Stability against breakup of an exciton on a neutral donor with hole mass 1 and electron mass 12 in a plane

Four point charges move in a continuous plane, with H = Σ pᵢ²/2mᵢ + Σᵢ<ⱼ qᵢqⱼ/rᵢⱼ and ħ = 1. Particles 1 to 4 have charges +1, −1, −1, +1 and masses ∞, 12, 12, 1. E is the bottom of the spectrum, with identical particles symmetric in space. Labels such as 12 name groups of particles. Is there a bound state, and by how much?

All bounds are rounded outwards (lower ones down, upper ones up), with T and the required −V rounded up. Percentages come from the printed numbers and, except the first trial function's, are rounded down.

By the HVZ theorem the continuum starts at the lowest breakup into two fragments. A trial energy proves binding only against lower bounds on those. A fragment with no attraction counts as 0, and a pair with attraction −g/r and ν = 1/mᵢ + 1/mⱼ has −2g²/ν. Triples are bounded below by a verified local energy (Barta) or by their pairs. Upper bounds come from Gaussians or from their own breakups. Rounded outwards:
12, 13: g = 1, ν = 1/12, energy −24
24, 34: g = 1, ν = 13/12, energy [−1.8462, −1.8461]
123: [−27.0682, −26.8829], at least 12% below its pair 12
124, 134: [−24.0522, −24.0000], not shown to be below its pair 12
234: [−2.2765, −2.2631], at least 22% below its pair 24

The breakups, up to symmetry, are:
fragments | their charges | energy
123 + 4 | −1, +1 | [−27.0682, −26.8829]
12 + 34 | 0, 0 | [−25.8462, −25.8461]
124 + 3 | +1, −1 | [−24.0522, −24.0000]
234 + 1 | −1, +1 | [−2.2765, −2.2631]
14 + 23 | +2, −2 | 0
The lowest is 123 + 4. If the lowest breakup has oppositely charged fragments, their 1/r tail binds them. So it's enough to get below the breakups whose fragments aren't oppositely charged, which lie at or above −25.8462 (12 + 34). The fragments 123 + 4 already do, so the system is bound whatever a trial function gives.

A first trial function is exp(−Σ aᵢⱼrᵢⱼ²), with a₁₂ = a₁₃ = 94, a₂₄ = a₃₄ = 0.68 and the rest zero. Its kinetic energy is Σaν ≈ (2 × 94 × 1/12 + 2 × 0.68 × 13/12) ≈ 17.14. Each ⟨1/r⟩ is √(2π/Ω), where Ω is the pair's resistance in a network of conductances aᵢⱼ: Ω₁₂ = Ω₁₃ = 0.01060, Ω₁₄ = 0.7406, Ω₂₃ = 0.02112, Ω₂₄ = Ω₃₄ = 0.7406. The potential energy is −2 × 24.35 + 2.913 + 17.25 − 2 × 2.913 ≈ −34.36. The total, about −17.22, is 36% short of −27.0682.

Sums of such Gaussians, symmetrized and with every aᵢⱼ locally optimized as a random search adds terms, under a growing cap on their widths, give in ball arithmetic the upper bounds U. Margins are relative, and rounded down.
Gaussians | U | margin below −27.0682 | below −26.8829 (no proof) | seconds
1 | −22.33 | −17.6% | −17.0% | 0.02
3 | −27.29 | 0.819% | 1.51% | 0.08
8 | −28.39 | 4.88% | 5.60% | 0.3
20 | −28.7091 | 6.06% | 6.79% | 1.1
60 | −28.7869 | 6.34% | 7.08% | 2.8
200 | −28.7926 | 6.37% | 7.10% | 11

U first passes −27.0682 with three Gaussians. The system is bound, by at least 1.72. A separate splitting of H into triples gives E ≥ −30.242, so the binding energy is at most 3.36.

In the last trial state (⟨1/r⟩ is rounded so as to raise the energy, and ⟨r⟩ is uncertified):
pairs | qᵢqⱼ | ⟨1/r⟩ | ⟨r⟩ | ⟨r⟩ of the pair alone
12, 13 | −1 | 34.041 | 0.0710 | 0.0417
14 | +1 | 3.5759 | 0.527 | –
23 | +1 | 14.253 | 0.116 | –
24, 34 | −1 | 3.6648 | 0.528 | 0.542
Its potential energy is thus V ≤ −57.582, and its kinetic energy is found to be T ≤ 161.99/m₂ + 161.99/m₃ + 1.7956/m₄. For other masses the same state, best dilated, gives E ≤ −V²/(4T). That proves binding if it's below each breakup whose fragments don't have opposite charges, since a 1/r tail binds any that do. For example:
change | T | E ≤ | those breakups ≥ | verdict
m₂ × 0.5 | 42.294 | −19.599 | −25.715 (13 + 24) | undecided
m₂ × 0.9 | 30.294 | −27.362 | −25.831 (13 + 24) | bound
m₂ × 1.1 | 27.567 | −30.069 | −28.247 (12 + 34) | bound
m₂ × 2 | 22.045 | −37.601 | −49.847 (12 + 34) | undecided
m₄ × 0.5 | 30.590 | −27.097 | −24.960 (12 + 34) | bound
m₄ × 0.9 | 28.994 | −28.589 | −25.675 (12 + 34) | bound
m₄ × 1.1 | 28.631 | −28.951 | −26.016 (12 + 34) | bound
m₄ × 2 | 27.897 | −29.713 | −27.429 (12 + 34) | bound
m₂ and m₃ × 0.5 | 55.793 | −14.857 | −13.715 (12 + 34) | bound
m₂ and m₃ × 0.9 | 31.794 | −26.071 | −23.431 (12 + 34) | bound
m₂ and m₃ × 1.1 | 26.340 | −31.470 | −28.260 (12 + 34) | bound
m₂ and m₃ × 2 | 15.295 | −54.195 | −49.920 (12 + 34) | bound
At the original masses it's enough that −V ≥ 55.836 > √(4 × 28.794 × 27.0682). The repulsions add up to at most 17.83 and can only raise thresholds, so they could all be 9.7% stronger.